Pairing of 9 active nucleons in orbits of a spherical Nilsson potential: quasi-spin bounds

Above a frozen core, the model keeps six levels (1f5/2, 2p3/2, 2p1/2, 0j15/2, 0i11/2, 1g9/2) at ε = 0, 0.5, 1.9, 2.4, 2.8, 3.9 MeV, with room for 3, 2, 1, 8, 6, 5 time-reversed pairs. Of the 9 nucleons, one in 2p3/2 stays unpaired (seniority 1), and its fixed energy 0.5 is left out. With p_j pairs in level j, and S₊ = Σ S_j₊ creating a pair in any state,
H = p₂ + 3.8 p₃ + 4.8 p₄ + 5.6 p₅ + 7.8 p₆ − G S₊S₋, G = 0.8 MeV.
Bound the lowest energy E in this sector.

Bounds are rounded outwards (lower ones down, upper ones up), and the terms that go into them to the safe side. Gaps come from the printed numbers, unless stated otherwise.

Blocking leaves Ω = 3, 1, 1, 8, 6, 5 places for 4 pairs. The levels are quasi-spins 3/2, 1/2, 1/2, 4, 3, 5/2, with S_j₊S_j₋ = p_j(Ω_j − p_j + 1). The Fermi sea p = (3, 1, 0, 0, 0, 0) gives E ≤ 1 − 0.8·(3·1 + 1·1) = −2.2. The total quasi-spin is ≤ 12, so its Casimir gives S₊S₋ ≤ 4·21 = 84 and E ≥ 1 − 0.8·84 = −66.2. The state φ that attains 84 fills each level to 1/6, and has energy (1/6)·115.8 − 67.2 ≤ −47.9.

Cauchy–Schwarz. With weights w = 0.174, 0.054, 0.046, 0.293, 0.248, 0.185 of sum 1, S₊S₋ ≤ Σ S_j₊S_j₋/w_j, so H ≥ Σ f_j(p_j) with convex f_j:
f₁ = −(0.8/0.174) p(4 − p), increments −13.8, −4.6, 4.6
f₂ = p − (0.8/0.054) p(2 − p), increments −13.8
f₃ = 3.8 p − (0.8/0.046) p(2 − p), increments −13.6
f₄ = 4.8 p − (0.8/0.293) p(9 − p), increments −17.0, −11.6, −6.1, −0.7, 4.8, 10.3, 15.7, 21.2
f₅ = 5.6 p − (0.8/0.248) p(7 − p), increments −13.8, −7.3, −0.9, 5.6, 12.1, 18.5
f₆ = 7.8 p − (0.8/0.185) p(6 − p), increments −13.8, −5.2, 3.5, 12.1, 20.8
The 4 smallest increments end at −13.8 (next: −13.8) and give p = (1, 1, 0, 1, 0, 1), so E ≥ −13.8 − 13.82 + 0 − 17.05 + 0 − 13.83 ≥ −58.5.

Pair vibrations (RPA). Close the lowest two levels, with four pairs and energy 1. Let b = S_j₋/√Ω_j above and S_j₊/√Ω_j below. Then b†b is at most the number of excitations and [b, b†] ≤ 1, so Bogoliubov's sum of squares for true bosons, if stable, still bounds H from below. Give the bosons the coupling 0.11, and bound the other 0.69 of G by the Casimir. The modes solve
3/z + 1/(z − 1) + 1/(3.8 − z) + 8/(4.8 − z) + 6/(5.6 − z) + 5/(7.8 − z) = 1/0.11.
At z = 1.51 the left side is at most 1.987 + 1.961 + 0.437 + 2.432 + 1.467 + 0.795 < 1/0.11, so this chemical potential is stable, and the roots below that are ≤ 0.44 and 1.51. Their shifts from the closed levels give the zero-point energy, so E ≥ 1 − (0.44 − 0) − (1.51 − 1) − 0.69·84 ≥ −58.0.

Two-level pieces. Write H as a sum of five pieces, each with one step of the spectrum and a share of G, so that E is at least the sum of their minima. With q pairs above level k, a piece is tridiagonal in q, for two quasi-spins that Perron–Frobenius makes maximal.
k | piece | quasi-spins | q | lowest ≥
1 | 1 q − 0.104 S₊S₋ | 3/2, 21/2 | 1 to 4 | −5.426
2 | 2.8 q − 0.304 S₊S₋ | 2, 10 | 0 to 4 | −16.825
3 | 1 q − 0.12 S₊S₋ | 5/2, 19/2 | 0 to 4 | −7.143
4 | 0.8 q − 0.096 S₊S₋ | 13/2, 11/2 | 0 to 4 | −6.829
5 | 2.2 q − 0.176 S₊S₋ | 19/2, 5/2 | 0 to 4 | −13.476
Piece 1 has diagonal (−1.496, −2.576, −3.24, −3.488) and off-diagonal −0.104·(√120, √228, √216). Shifted by 5.426, its pivots are 3.93, 2.52, 1.21, 0.0029 > 0.
Piece 2 has diagonal (−1.216, −5.104, −7.776, −9.232, −9.472) and off-diagonal −0.304·(√80, √228, 18, √272). Shifted by 16.825, its pivots are 15.6, 11.2, 7.18, 3.42, 0.0032 > 0.
Piece 3 has diagonal (−0.96, −2.36, −3.28, −3.72, −3.68) and off-diagonal −0.12·(√152, 18, √408, √320). Shifted by 7.143, its pivots are 6.18, 4.43, 2.81, 1.33, 0.0032 > 0.
Summing all five, E ≥ −49.70.

Barta. No off-diagonal element of H is positive, so E is at least the least local energy Hψ/ψ of any ψ > 0. With the amplitude Π x_j^p_j on each placement of the 4 pairs, Hψ/ψ = Σ 2ε_j p_j − G[4 + (Σ p_j/x_j)(Σ (Ω_j − p_j) x_j)]. For x = 1, 0.945, 0.796, 0.756, 0.726, 0.655, the five lowest of the 84 fillings p and the highest are
(3, 0, 1, 0, 0, 0): 3.8 − 0.8·(4 + 4.25629·14.624) ≥ −49.196
(3, 1, 0, 0, 0, 0): 1 − 0.8·(4 + 4.058202·14.475) ≥ −49.194
(0, 0, 0, 0, 0, 4): 31.2 − 0.8·(4 + 6.10688·15.8) ≥ −49.191
(0, 0, 0, 0, 4, 0): 22.4 − 0.8·(4 + 5.50965·15.516) ≥ −49.191
(0, 0, 1, 0, 3, 0): 20.6 − 0.8·(4 + 5.38852·15.446) ≥ −49.185
(1, 1, 0, 0, 0, 2): 16.6 − 0.8·(4 + 5.11164·15.165) ≥ −48.615
So E ≥ −49.196.

The projected BCS state (S₁₊ + 0.94 S₂₊ + 0.8 S₃₊ + 0.76 S₄₊ + 0.73 S₅₊ + 0.66 S₆₊)⁴|blocked⟩/4! has a squared norm of about 1394, the t⁴ coefficient of (1 + t)³ (1 + 0.8836 t) (1 + 0.64 t) (1 + 0.5776 t)⁸ (1 + 0.5329 t)⁶ (1 + 0.4356 t)⁵. It has ⟨p⟩ ≈ 0.767, 0.231, 0.177, 1.29, 0.903, 0.629 and, from unrounded values, Σ 2ε_j⟨p_j⟩ ≤ 17.071 and ⟨S₊S₋⟩ ≥ 82.5681, so E ≤ 17.071 − 0.8·82.5681 ≤ −48.983. Barta's least and greatest local energies Hψ/ψ for a converged ψ > 0 (84 components, 20 ms) give −48.985 ≤ E ≤ −48.984, with ⟨p⟩ ≈ 0.767, 0.232, 0.178, 1.30, 0.904, 0.623. That upper bound is a gain of 46.784 MeV on the sea, of which this projected state misses 0.0021%.

The column G = 0.8 gives the gap from each lower bound above to −48.984, as a share of that gain. The other two use their own gains, and retuned, unrounded bounds.
method | G = 0.2 | G = 0.8 | G = 3.2 | time
Casimir | 447% | 37% | 7.6% | <1 ms
Cauchy–Schwarz | 68% | 20% | 15% | 70 ms
bosons | 131% | 19% | 4.0% | 0.2 s
two-level pieces | 48% | 1.5% | 0.075% | 0.1 s
Barta | 40% | 0.45% | 0.017% | 40 ms